The Neumann gap of a polyomino of 13 squares

· · A · · ·
· · B C D E
· F G H I ·
J K L M · ·

With ∂ψ/∂n = 0 on the boundary of these 13 unit squares, the continuum −∇² has λ₁ = 0. Bound λ₂. Where does the comparison with a graph lose?

Bounds are rounded outwards (lower ones down, upper ones up). Widths come from the printed bounds.

Let m be the mean of ψ on a square. Over adjacent pairs, Σ(m − m′)² ≤ ∫|∇ψ|², and the variance within the squares is at most ∫|∇ψ|²/π². Adding the variances between and within them gives 1/λ₂ ≤ 1/a + 1/π², where a is the gap of the squares' graph Laplacian.

Dropping CH, DI, KL and LM leaves a tree. Join every pair of squares by its path. By Cauchy–Schwarz, 13/a is at most the largest total length of the paths through one link.

link | smaller side | sizes | each side's summed distances to it | total length
BG | ABCDE | 5, 8 | 7, 12 | 5×8 + 8×7 + 5×12 = 156
BC | CDE | 3, 10 | 3, 21 | 3×10 + 10×3 + 3×21 = 123
FG | FJK | 3, 10 | 3, 18 | 3×10 + 10×3 + 3×18 = 114
GH | HIM | 3, 10 | 2, 19 | 3×10 + 10×2 + 3×19 = 107
CD | DE | 2, 11 | 1, 31 | 2×11 + 11×1 + 2×31 = 95
FK | JK | 2, 11 | 1, 28 | 2×11 + 11×1 + 2×28 = 89
DE | E | 1, 12 | 0, 42 | 12 + 42 = 54
JK | J | 1, 12 | 0, 39 | 12 + 39 = 51
HI | I | 1, 12 | 0, 30 | 12 + 30 = 42
HM | M | 1, 12 | 0, 30 | 12 + 30 = 42
AB | A | 1, 12 | 0, 26 | 12 + 26 = 38
GL | L | 1, 12 | 0, 23 | 12 + 23 = 35

So a ≥ 1/12 and λ₂ ≥ 0.0826. The full Laplacian has the diagonal (1, 3, 3, 3, 1, 2, 4, 4, 2, 1, 3, 3, 2). With 0.305 taken off it, the pivots are 0.695, 1.26, 1.90, 2.17, 0.234, 1.70, 1.73, 1.08, −4.74, 0.695, 0.585, 0.253, 0.158. Only I's is negative, so a > 0.305 and λ₂ ≥ 0.295. From above, try a bilinear ψ with these corner values:

  ·   ·  −4  −4   ·   ·   ·
  ·   ·  −3  −4 −11 −18 −20
  ·  12   5  −2  −9 −15 −20
 22  16  10   2  −5 −11   ·
 22  19  12   4   1   ·   ·

Summed from A to M, ∫|∇ψ|² = (4 + 282 + 318 + 292 + 96 + 376 + 460 + 390 + 312 + 144 + 292 + 408 + 262)/6 = 606, ∫ψ² = (508 + 168 + 1680 + 6466 + 12036 + 4348 + 736 + 636 + 3756 + 14112 + 7456 + 1968 + 136)/36 = 9001/6 and ∫ψ = −1/4. Without its mean, ψ gives λ₂ ≤ 0.404. On triangles of diameter h, Crouzeix–Raviart elements with Liu's correction, and conforming linear ones, give these lower and upper bounds:

h | edges | lower | upper | width/upper | time
1 | 88 | 0.332 | 0.402 | 17% | 9 ms
1/2 | 332 | 0.349 | 0.376 | 7.2% | 20 ms
1/4 | 1288 | 0.3564 | 0.3662 | 2.7% | 30 ms
1/8 | 5072 | 0.3591 | 0.3630 | 1.1% | 0.2 s (also bounding λ₃ to λ₆)

Test each step on an accurate normalized trial state, of energy 0.3610 (uncertified). Its Σ(m − m′)² is 0.3008, which is 83% of that energy. Its means carry 97.2% of the norm, and their Rayleigh quotient on the graph is 0.309, against a ≈ 0.306. The largest jumps in m are 0.18 at FG, 0.18 at KL, 0.18 at GH and 0.17 at HI.